Choosing moments to bound the energy of oxamide in the Hubbard model

The molecule is C₂H₄N₂O₂, with the SMILES NC(=O)C(N)=O. Its six heavy atoms, numbered in that order, have one π orbital each, and the five bonds are 1–2–3, 4–5, 2–4 and 4–6. The Hamiltonian is H = −t Σ hᵢⱼ + Σ εᵢnᵢ + U Σ nᵢ↑nᵢ↓, where hᵢⱼ = Σσ (c†ᵢσ cⱼσ + h.c.) hops along a bond. Here t = 1 and U = 3, so energies are in units of t. The site energy εᵢ is −3 on nitrogens 1 and 5, −1 on oxygens 3 and 6, and 0 elsewhere.

E₀ is the lowest energy of this finite lattice model with eight π electrons. Which of nine families of constraints raise a lower bound on it most cheaply?

Bounds are rounded outwards (lower ones down, upper ones up). Unless stated otherwise, gaps and percentages come from the printed numbers.

The Hückel levels are −3.481, −3.262, −1.689, −1.340, 0.170 and 1.602, so eight free electrons close a shell below a gap of 1.510, at a total of −19.54. With the interaction, the best determinant found, which breaks spin symmetry with |n↑ − n↓| up to 0.61, gives E₀ ≤ −10.69236, and a numerical eigenvector of spin 0 over 225 determinants gives E₀ ≤ −11.20768. Their difference, 0.51532, serves as the correlation energy.

A ground state makes the matrix ⟨A†B⟩ positive semidefinite for A, B in any list of operators, and has ⟨A†(Σnᵢ − 8)⟩ = 0, so the least ⟨H⟩ under these conditions is a lower bound. The first list has 1, cᵢσ, nᵢ, nᵢ↑nᵢ↓, cᵢ↑cᵢ↓, the spins Sᵢ and their adjoints. Averaging over spin rotations and the symmetry (1↔5, 2↔4, 3↔6) leaves 66 unknown moments, and the bound is −13.07997. No state has the optimal moments found. They make atom 2 empty, single and double with probabilities p₀ = 0.000, p₁ = 1.000 and p₂ = 0.000, for which Cauchy–Schwarz limits √(⟨h₁₂⟩² + ⟨h₂₃⟩² + ⟨h₂₄⟩²) to √(8p₁)(√p₀ + √p₂) = 0.00, yet they have √(0.604² + 1.721² + 0.803²) = 1.99.

At atom 2 the equations of motion are
  [c₂↑, H] = −c₁↑ − c₃↑ − c₄↑ + 3n₂↓c₂↑,
  [n₂↓c₂↑, H] = 3n₂↓c₂↑ − (n₂↓c₁↑ − S⁻₂c₁↓ + c†₁↓c₂↑c₂↓) − (n₂↓c₃↑ − S⁻₂c₃↓ + c†₃↓c₂↑c₂↓) − (n₂↓c₄↑ − S⁻₂c₄↓ + c†₄↓c₂↑c₂↓).
They suggest some of these nine candidates, each taken together with adjoints, spin-rotated images and i ↔ j:
- Hubbard operators: nᵢ↓cᵢ↑ on the 6 atoms
- hops: Σσ c†ᵢσ cⱼσ on the 5 bonds
- singlet pairs: cᵢ↑cⱼ↓ − cᵢ↓cⱼ↑ on the 5 bonds
- spin-dressed electrons: Sᶻᵢcⱼ↑ + S⁻ᵢcⱼ↓ on the 5 bonds
- pair-dressed holes: c†ⱼ↓cᵢ↑cᵢ↓ on the 5 bonds
- electron triples: cᵢ↑cᵢ↓cⱼ↑ on the 5 bonds
- assisted hops: Σσ (nᵢ,−σ − ½)c†ᵢσ cⱼσ on the 5 bonds
- distant spin dressings: Sᶻᵢcₖ↑ + S⁻ᵢcₖ↓ on the 6 pairs i, k two bonds apart
- three-site density matrices: ρ ⪰ 0 on the 6 connected triples

Each round tries every candidate left. The table gives the share of the remaining gap that it closes, and in brackets the moments that it adds. Of those that close at least 2% and a third of the round's largest share, the best per added moment is kept. A row ends when its family is kept. We stop after six rounds. Figures for sets whose bounds aren't printed use unrounded values.

candidate | round 1 | round 2 | round 3 | round 4 | round 5 | round 6
Hubbard operators | 92% (24)
hops | 48% (37) | 0% (32) | 4% (32) | 10% (26) | 1% (14) | 3% (14)
singlet pairs | 50% (21) | 0% (16) | 0% (16) | 0% (16) | 1% (7) | 0% (7)
spin-dressed electrons | 0% (47) | 69% (59)
pair-dressed holes | 63% (41) | 29% (56) | 23% (75) | 19% (96) | 50% (63)
electron triples | 0% (37) | 0% (31) | 0.1% (28) | 0% (28) | 0.2% (10) | 0% (10)
assisted hops | 53% (101) | 3% (90) | 6% (90) | 7% (90) | 4% (36) | 10% (36)
distant spin dressings | 0% (63) | 32% (72) | 60% (104)
three-site density matrices | 90% (221) | 64% (204) | 71% (171) | 68% (159)

round | added | moments | largest block | seconds for the kept set | E₀ ≥ | gap/correlation energy
1 | Hubbard operators | 90 | 6 | 0.08 | −11.36397 | 30%
2 | spin-dressed electrons | 149 | 11 | 0.1 | −11.25625 | 9.4%
3 | distant spin dressings | 253 | 17 | 0.3 | −11.22727 | 3.8%
4 | three-site density matrices | 412 | 17 | 0.5 | −11.21390 | 1.2%
5 | pair-dressed holes | 475 | 22 | 0.9 | −11.21080 | 0.61%
6 | assisted hops | 511 | 22 | 0.8 | −11.21048 | 0.54%

The spin-dressed electrons work together with the Hubbard operators: they raise the bound by under 0.001 in round 1, but by 0.10772 in round 2. Once the Hubbard operators are in, the gain from three-site density matrices falls from 1.682 to 0.100. Leaving one family out of the final set multiplies its gap by 4.7 (Hubbard operators), 2.9 (spin-dressed electrons), 2.1 (distant spin dressings), 4.6 (three-site density matrices), 2.1 (pair-dressed holes) and 1.11 (assisted hops).

Here are some uncertified moments of the optima found, beside the symmetry-averaged trial state's. Spin correlations are left out where the energy needn't fix them yet.

moment | round 1 | round 2 | round 6 | trial state
⟨n₁⟩ | 1.874 | 1.872 | 1.872 | 1.872
⟨n₂⟩ | 0.943 | 0.925 | 0.917 | 0.916
⟨n₃⟩ | 1.183 | 1.202 | 1.211 | 1.212
⟨n₁↑n₁↓⟩ | 0.875 | 0.873 | 0.873 | 0.874
⟨n₂↑n₂↓⟩ | 0.116 | 0.121 | 0.120 | 0.120
⟨n₃↑n₃↓⟩ | 0.219 | 0.243 | 0.256 | 0.256
⟨h₁₂⟩ | 0.715 | 0.715 | 0.718 | 0.718
⟨h₂₃⟩ | 1.398 | 1.440 | 1.471 | 1.475
⟨h₂₄⟩ | 0.790 | 0.731 | 0.670 | 0.664
⟨S₁·S₂⟩ | – | −0.046 | −0.049 | −0.049
⟨S₂·S₃⟩ | – | −0.408 | −0.415 | −0.416
⟨S₂·S₄⟩ | – | −0.141 | −0.083 | −0.080

The mean occupations per one-electron orbital, each rounded on its own, are:

level | round 1 | round 2 | round 6 | trial state
−3.481 | 1.983 | 1.970 | 1.970 | 1.970
−3.262 | 1.989 | 1.981 | 1.982 | 1.982
−1.689 | 1.871 | 1.896 | 1.881 | 1.879
−1.340 | 1.705 | 1.777 | 1.817 | 1.821
0.170 | 0.358 | 0.264 | 0.232 | 0.228
1.602 | 0.094 | 0.111 | 0.119 | 0.119

With the multipliers checked in interval arithmetic, the families kept give −11.21048 ≤ E₀ ≤ −11.20768.